Ground-state bootstrap of a double well coupled to three harmonic modes

On the whole of ℝ⁴, with ħ = 1, H = ½(p_x² + p_y² + p_z² + p_w²) + V and
  V = 0.25(x² − 1)² + (y − x)² + 0.5z² + 3x²z² + (w − x²/4)².
Bound the ground energy E₀ on both sides.

Bounds, including derived ones, are rounded outwards (lower ones down, upper ones up). Widths, growth factors and percentages come from the printed numbers, and keep two significant digits.

Expanded, V = 0.3125x⁴ + 3x²z² − 0.5x²w + 0.5x² − 2xy + y² + 0.5z² + w² + 0.25. The ground state is invariant under z → −z and (x, y) → (−x, −y). The partial derivatives of V are
  V_x = 1.25x³ + 6xz² − xw + x − 2y
  V_y = −2x + 2y
  V_z = 6x²z + z
  V_w = −0.5x² + 2w
Stationarity, ⟨[H, O]⟩ = 0, gives
  O = xp_x: ⟨p_x²⟩ = 1.25⟨x⁴⟩ + 6⟨x²z²⟩ − ⟨x²w⟩ + ⟨x²⟩ − 2⟨xy⟩
  O = yp_y: ⟨p_y²⟩ = −2⟨xy⟩ + 2⟨y²⟩
  O = zp_z: ⟨p_z²⟩ = 6⟨x²z²⟩ + ⟨z²⟩
  O = wp_w: ⟨p_w²⟩ = −0.5⟨x²w⟩ + 2⟨w²⟩
  O = p_w: −0.5⟨x²⟩ + 2⟨w⟩ = 0
  O = xp_y − yp_x: −1.25⟨x³y⟩ − 6⟨xyz²⟩ + ⟨xyw⟩ − 2⟨x²⟩ + ⟨xy⟩ + 2⟨y²⟩ = 0
So E₀ = ⟨ε⟩, with ε = 0.9375x⁴ + 9x²z² − 1.25x²w + x² − 4xy + 2y² + z² + 2w² + 0.25.

Every state has ⟨O†O⟩ ≥ 0, and the ground state also has ⟨O†[H, O]⟩ ≥ 0, as O cannot lower its energy. For O = ∂_x + W, with a polynomial W, these are ⟨P⟩ ≥ 0 and ⟨N⟩ ≥ 0, where
  P = xV_x + W² − W_x, N = ½V_xx − 2WV_x + 0.5|∇W|², and likewise in the other variables.

From below:
  O = ∂_x + 1.1x − 0.8y: P₁ = 1.25x⁴ + 6x²z² − x²w + 2.21x² − 3.76xy + 0.64y² − 1.1
  O = ∂_y − 0.8x + y: P₂ = 0.64x² − 3.6xy + 3y² − 1
  O = ∂_z + 0.9z: P₃ = 6x²z² + 1.81z² − 0.9
  O = ∂_w + 1.3w − 0.3x²: P₄ = 0.09x⁴ − 1.28x²w + 3.69w² − 1.3
  ε − 0.5P₁ − 0.5P₂ − 0.5P₃ − 0.5P₄ = 0.2675x⁴ + 3x²z² − 0.11x²w − 0.425x² − 0.32xy + 0.18y² + 0.095z² + 0.155w² + 2.4
This equals 2.05 + 0.095z² + 3x²z² + Σ vᵀGv, where the positive pivots of G's Gaussian elimination show that it is a sum of squares:
  v = (w, x², 1), G = [0.155, −0.055, 0; −0.055, 0.2675, −0.2845; 0, −0.2845, 0.35], pivots ≈ 0.16, 0.25, 0.024
  v = (y, x), G = [0.18, −0.16; −0.16, 0.144], pivots ≈ 0.18, 0.0018
Hence E₀ ≥ 2.05.

Give weight 1 to x and z and weight 2 to y, w and each momentum. Both conditions, for all O up to a total weight, and stationarity, for products of two such O, form a semidefinite program in the moments. Its least and greatest ⟨H⟩ bound E₀, and its duals are checked exactly. The width between the bounds is relative to the zero-point energy, E₀ − min V ≈ 2.96.

constraints | free moments | lower | upper | width | seconds
⟨V⟩ with position moments only | 11 | 0 | none | — | 0.05
weight 2, without ⟨O†[H, O]⟩ ≥ 0 | 10 | 2.27 | none | — | 0.06
weight 2 (12 operators) | 10 | 2.27 | 4.61 | 0.79 | 0.1
weight 3 (28 operators) | 34 | 2.9471 | 3.06 | 0.038 | 0.3
weight 4 (72 operators) | 86 | 2.956452 | 2.95737 | 3.1×10⁻⁴ | 2
weight 5 (144 operators) | 222 | 2.9565220 | 2.9565260 | 1.4×10⁻⁶ | 36

Trial states give E₀ ≤ 3.133 (Hartree product) and E₀ ≤ 2.9565235 (15 oscillator states a variable). The bootstrap's upper bound passes the first at weight 3.

With constraints left out at weight 4, each bound's distance from the opposite end of the best interval, [2.9565220, 2.9565235], grows by the factor in brackets:

restriction | lower | upper
⟨O†[H, O]⟩ ≥ 0 only to weight 3, stationarity kept | 2.9483 (×120) | 3.054 (×110)
⟨O†O⟩ only to weight 3 | 2.9546 (×27) | 2.973 (×19)
no O of weight 4 acts on x | 2.9542 (×32) | 2.996 (×47)
no O of weight 4 acts on z | 2.9542 (×32) | 2.999 (×50)
no O of weight 4 acts on w | 2.95624 (×4.0) | 2.9586 (×2.5)

The same constraints bound other means. The further columns are uncertified.

mean of | certified at weight 4 | a loose optimum at weight 2, without ⟨O†[H, O]⟩ ≥ 0 | Hartree product state
w | [0.09037, 0.09057] | 0.28 | 0.065
x² | [0.36149, 0.36227] | 1.12 | 0.26
y² | [0.50690, 0.50757] | 1.18 | 0.35
z² | [0.31204, 0.31290] | 0.50 | 0.31
w² | [0.36537, 0.36544] | 0.43 | 0.36
xy | [0.19527, 0.19598] | 0.90 | 0 within 10⁻⁴
z²w² | [0.11308, 0.11339] | not fixed | 0.11
y²w² | [0.18888, 0.18916] | not fixed | 0.13
x⁴ | [0.3750, 0.3769] | 1.26 | 0.19

O = 0.76x + y + 0.09xw − 0.02x³ − 0.12xz² has zero mean, ⟨O[H, O]⟩ ≤ 0.7585 and ⟨O²⟩ ≥ 0.9819, so E₁ − E₀ ≤ 0.773 (diagonalization gives 0.770). The variance of w is at least 0.357, so the dipole sum rule makes its polarizability at least 4 × 0.357² ≥ 0.509. A Gaussian with variances 0.26, 0.35, 0.31 and 0.35, centred at (0, 0, 0, 0.06), gives E₀ ≤ 3.135, above the best upper bound by 6.0% of the zero-point energy.